Two qubits with antisymmetric exchange, and one mode with longitudinal coupling

With Pauli matrices X, Y, Z and an untruncated oscillator a, in units of a's quantum,
H = Z₁ + Z₂ + X₁Z₂ − Z₁X₂ + a†a + 0.8(Z₁ − Z₂)(a + a†).
Bound the ground energy E from below, by sums of squares and by constraints on the ground state's moments.

Bounds are rounded outwards (lower ones down, upper ones up). Gaps and percentages come from the printed numbers, unless stated otherwise.

H is real. A Ritz state with up to 16 quanta gives E ≤ −3.23257609, which is S ≈ 0.404 below the uncoupled level at −2.8284. Dropping the square A†A with A = 0.8(Z₁ − Z₂) + a leaves −1.28 + Z₁ + Z₂ + X₁Z₂ − Z₁X₂ + 1.28Z₁Z₂, so E ≥ −3.9323, a gap of 1.7 S.

Any other squares A†A may be dropped too, if what remains acts on the qubits alone. Letting A combine a, a† and qubit operators of the same symmetry gives −3.3002, closing 90% of that gap. Further terms in A, the best pair first, with the runners-up in brackets:
Z₁Z₂a and Z₁Z₂a†: −3.2584, 96% closed (in their place, the pair with X₁Z₂a would reach about −3.2711 and that with Z₁X₂a −3.2711).
X₁X₂a and X₁X₂a†: −3.2476, 98% closed (in their place, the pair with Y₁Y₂a would reach about −3.2476 and that with X₁a −3.2554).
iY₁a and iY₁a†: −3.2406, 99% closed (in their place, the pair with iY₂a would reach about −3.2406 and that with X₁a −3.2415).

Pruned and rounded, such a certificate is H = R + Σ Qᵢⱼvᵢ†vⱼ, with Q positive semidefinite and given by its lower triangle:
v = (iY₁, Z₁, X₂, iY₂, Z₂, iY₁X₂, iY₁Z₂, iZ₁Y₂, a, a†),
Q = [0.044; −0.165, 0.721; 0.025, −0.055, 0.042; 0.037, −0.145, 0.022, 0.034; 0.133, −0.648, 0.004, 0.117, 0.645; 0.021, −0.083, 0.013, 0.019, 0.067, 0.013; −0.077, 0.302, −0.046, −0.067, −0.243, −0.039, 0.143; −0.105, 0.411, −0.062, −0.092, −0.331, −0.053, 0.192, 0.263; −0.081, 0.534, 0.079, −0.071, −0.636, −0.041, 0.149, 0.202, 0.803; −0.081, 0.266, −0.079, −0.071, −0.164, −0.041, 0.149, 0.202, 0, 0.197].
Expanding reproduces H's terms with oscillators, here up to adjoints:
Z₁a: 0.534 + 0.266 = 0.8
Z₂a: −0.636 − 0.164 = −0.8
a†a: 0.803 + 0.197 = 1
iY₁a: 0.081 − 0.081 = 0
X₂a: 0.079 − 0.079 = 0
iY₂a: 0.071 − 0.071 = 0
iY₁X₂a: 0.041 − 0.041 = 0
iY₁Z₂a: −0.149 + 0.149 = 0
iZ₁Y₂a: −0.202 + 0.202 = 0
What remains is R = −2.102 + 0.33X₁ + 1.184Z₁ − 0.276X₂ + 1.198Z₂ − 0.218X₁X₂ + 0.29X₁Z₂ + 0.152Y₁Y₂ − 0.228Z₁X₂ + 1.172Z₁Z₂, whose lowest eigenvalue gives E ≥ −3.343. This short version closes 84% of the first gap.

Allowing every A that is linear in the oscillator is the same as minimizing ⟨H⟩ over moments of degree 2 with all ⟨A†A⟩ ≥ 0, and gives −3.2389. An eigenstate also has ⟨[H, O]⟩ = 0, which that optimum violates. Of the most violated cases, these four gain most, with shares from unrounded bounds:
[H, Z₁a] = −0.8 + 0.8Z₁Z₂ − Z₁a − 2iY₁Z₂a has the mean 0.019. Imposed alone, it closes 4.1% of what is left.
[H, Z₂a] = 0.8 − 0.8Z₁Z₂ − Z₂a + 2iZ₁Y₂a has the mean −0.019. Imposed alone, it closes 4.1% of what is left.
[H, Z₁Z₂a²] = 1.6(Z₁a − Z₂a) − 2i(Y₁a² − Y₂a²) − 2Z₁Z₂a² has the mean 0.050. Imposed alone, it closes 2.4% of what is left.
[H, Z₂a²] = 1.6a − 1.6Z₁Z₂a − 2Z₂a² + 2iZ₁Y₂a² has the mean −0.036. Imposed alone, it closes 1.9% of what is left.
A ground state has ⟨O†[H, O]⟩ ≥ 0 as well, since O cannot lower its energy. One case limits the fourth moment:
O = a²: ⟨1.6(Z₁a†²a − Z₂a†²a) + 2a†²a²⟩ ≤ 0.

In the table O runs over the products whose commutator fits the degree, and ⟨Oᵢ†[H, Oⱼ]⟩ is a positive matrix.
constraints | moments | lower bound | gap/S | time
degree 2: squares | 51 | −3.2389 | 0.016 | 10 ms
and [H, O] | 51 | −3.2338 | 0.0030 | 10 ms
and O†[H, O] | 51 | −3.23338 | 0.0020 | 30 ms
degree 4: squares alone | 125 | −3.2389 | 0.016 | 50 ms
and O†[H, O] for O = a² | 125 | −3.2341 | 0.0038 | 30 ms
and [H, O] | 125 | −3.23293 | 8.8e-4 | 30 ms
and O†[H, O] | 125 | −3.23257611* | 5.0e-8 | 0.2 s
*Proved, but the solver was too inaccurate to tell whether these constraints give more.
Squares of degree 4 alone gain nothing, as their quartic terms cannot cancel. The solver's residuals are bounded with the ground state's ‖aᵏψ‖ ≤ 1.6ᵏ, which follows from taking those powers for O. Maximizing ⟨H⟩ under the last row's constraints gives E ≤ −3.2325760 with no trial state.

With ⟨H⟩ held below the Ritz bound, the sixth row encloses these moments of the equal mixture of ground states:
moment | first row's optimum (uncertified) | proved
⟨Z₁⟩ | −0.326 | [−0.34, −0.30]
⟨Z₂⟩ | −0.326 | [−0.34, −0.30]
⟨X₁Z₂⟩ | −0.618 | [−0.629, −0.619]
⟨Z₁X₂⟩ | 0.618 | [0.619, 0.629]
⟨Z₁a⟩ | −0.710 | [−0.705, −0.696]
⟨Z₂a⟩ | 0.710 | [0.696, 0.705]
⟨a²⟩ | 1.136 | [1.117, 1.127]
⟨a†a⟩ | 0.923 | [0.89, 0.91]